Testing six moments of three qubits

X, Y, Z are Pauli matrices. Does any state have these means?
  (a) ⟨X₃⟩ = −0.6, ⟨Z₂⟩ = −0.1, ⟨X₂Z₃⟩ = −0.1, ⟨Y₂Y₃⟩ = −0.8, ⟨Z₁Z₃⟩ = 0.3, ⟨Z₂X₃⟩ = 0.1
  (b) ⟨X₃⟩ = −0.7, ⟨Z₂⟩ = −0.4, ⟨X₂Z₃⟩ = −0.5, ⟨Y₂Y₃⟩ = −0.7, ⟨Z₁Z₃⟩ = 0, ⟨Z₂X₃⟩ = 0.4
  (c) ⟨X₃⟩ = 0.4, ⟨Z₂⟩ = 0, ⟨X₂Z₃⟩ = −0.5, ⟨Y₂Y₃⟩ = −0.1, ⟨Z₁Z₃⟩ = −0.7, ⟨Z₂X₃⟩ = 0.4
  (d) ⟨X₃⟩ = 0, ⟨Z₂⟩ = 0.1, ⟨X₂Z₃⟩ = −0.6, ⟨Y₂Y₃⟩ = 0.1, ⟨Z₁Z₃⟩ = 0.7, ⟨Z₂X₃⟩ = 0.6

(a) For A = x₁ + x₂·Z₂ + x₃·X₃ + x₄·iY₂Z₃ + x₅·iZ₁Y₃ with real x, every state has ⟨A†A⟩ = xᵀMx ≥ 0. Here Mᵢⱼ is the real part of ⟨Oᵢ†Oⱼ⟩, for the operators O in A:
  M₁₁ = 1; M₁₂ = ⟨Z₂⟩; M₁₃ = ⟨X₃⟩; M₁₄ = 0; M₁₅ = 0
  M₂₂ = 1; M₂₃ = ⟨Z₂X₃⟩; M₂₄ = ⟨X₂Z₃⟩; M₂₅ = 0
  M₃₃ = 1; M₃₄ = ⟨Y₂Y₃⟩; M₃₅ = −⟨Z₁Z₃⟩
  M₄₄ = 1; M₄₅ = 0
  M₅₅ = 1
With the given numbers, M = [[1, −0.1, −0.6, 0, 0], [−0.1, 1, 0.1, −0.1, 0], [−0.6, 0.1, 1, −0.8, −0.3], [0, −0.1, −0.8, 1, 0], [0, 0, −0.3, 0, 1]]. No principal 2 × 2 minor is negative. Completing squares,
  10xᵀMx = (1/10)(−3x₃ + 10x₅)² + (1/10)(10x₁ − x₂ − 6x₃)² + (1/10)(−x₂ − 8x₃ + 10x₄)² + (1/245)(49x₂ − 2x₃)² − (449/490)x₃².

The squared forms are independent, so a negative coefficient makes xᵀMx negative for some x, and no state has these means. For example, A = 2 + 3X₃ + 2iY₂Z₃ + iZ₁Y₃ demands 18 + 12⟨X₃⟩ + 12⟨Y₂Y₃⟩ − 6⟨Z₁Z₃⟩ ≥ 0, but 18 + 12·(−0.6) + 12·(−0.8) − 6·0.3 = −0.6.

(b) With the given numbers, M = [[1, −0.4, −0.7, 0, 0], [−0.4, 1, 0.4, −0.5, 0], [−0.7, 0.4, 1, −0.7, 0], [0, −0.5, −0.7, 1, 0], [0, 0, 0, 0, 1]]. Completing squares,
  10xᵀMx = 10x₅² + (1/10)(10x₁ − 4x₂ − 7x₃)² + (1/10)(−5x₂ − 7x₃ + 10x₄)² + (1/20)(−23x₂ + 2x₃)² − (411/20)x₂².

No state has these means: A = 2 + Z₂ + 2X₃ + 2iY₂Z₃ demands 13 + 4⟨Z₂⟩ + 8⟨X₃⟩ + 4⟨Z₂X₃⟩ + 4⟨X₂Z₃⟩ + 8⟨Y₂Y₃⟩ ≥ 0, but 13 + 4·(−0.4) + 8·(−0.7) + 4·0.4 + 4·(−0.5) + 8·(−0.7) = −0.2.

(c) With the given numbers, M = [[1, 0, 0.4, 0, 0], [0, 1, 0.4, −0.5, 0], [0.4, 0.4, 1, −0.1, 0.7], [0, −0.5, −0.1, 1, 0], [0, 0, 0.7, 0, 1]]. Completing squares,
  10xᵀMx = (2/5)(5x₁ + 2x₃)² + (1/10)(7x₃ + 10x₅)² + (1/14)(8x₂ + 7x₃ − 2x₄)² + (1/266)(38x₂ − 27x₄)² + (265/38)x₄².

No square has a negative coefficient, which proves nothing by itself. But the means are those of |↑↑↑⟩ + 2|↑↑↓⟩ + |↑↓↑⟩ − 2|↓↑↑⟩ − |↓↑↓⟩ + 3|↓↓↑⟩ (with Z = 1 on ↑), of squared norm 20.

(d) With the given numbers, M = [[1, 0.1, 0, 0, 0], [0.1, 1, 0.6, −0.6, 0], [0, 0.6, 1, 0.1, −0.7], [0, −0.6, 0.1, 1, 0], [0, 0, −0.7, 0, 1]]. Completing squares,
  10xᵀMx = (1/10)(10x₁ + x₂)² + (1/10)(−7x₃ + 10x₅)² + (1/10)(−6x₂ + x₃ + 10x₄)² + (1/70)(21x₂ + 22x₃)² − (67/35)x₃².

No state has these means: A = 2Z₂ − 2X₃ + iY₂Z₃ − iZ₁Y₃ demands 10 − 8⟨Z₂X₃⟩ + 4⟨X₂Z₃⟩ − 4⟨Y₂Y₃⟩ − 4⟨Z₁Z₃⟩ ≥ 0, but 10 − 8·0.6 + 4·(−0.6) − 4·0.1 − 4·0.7 = −0.4.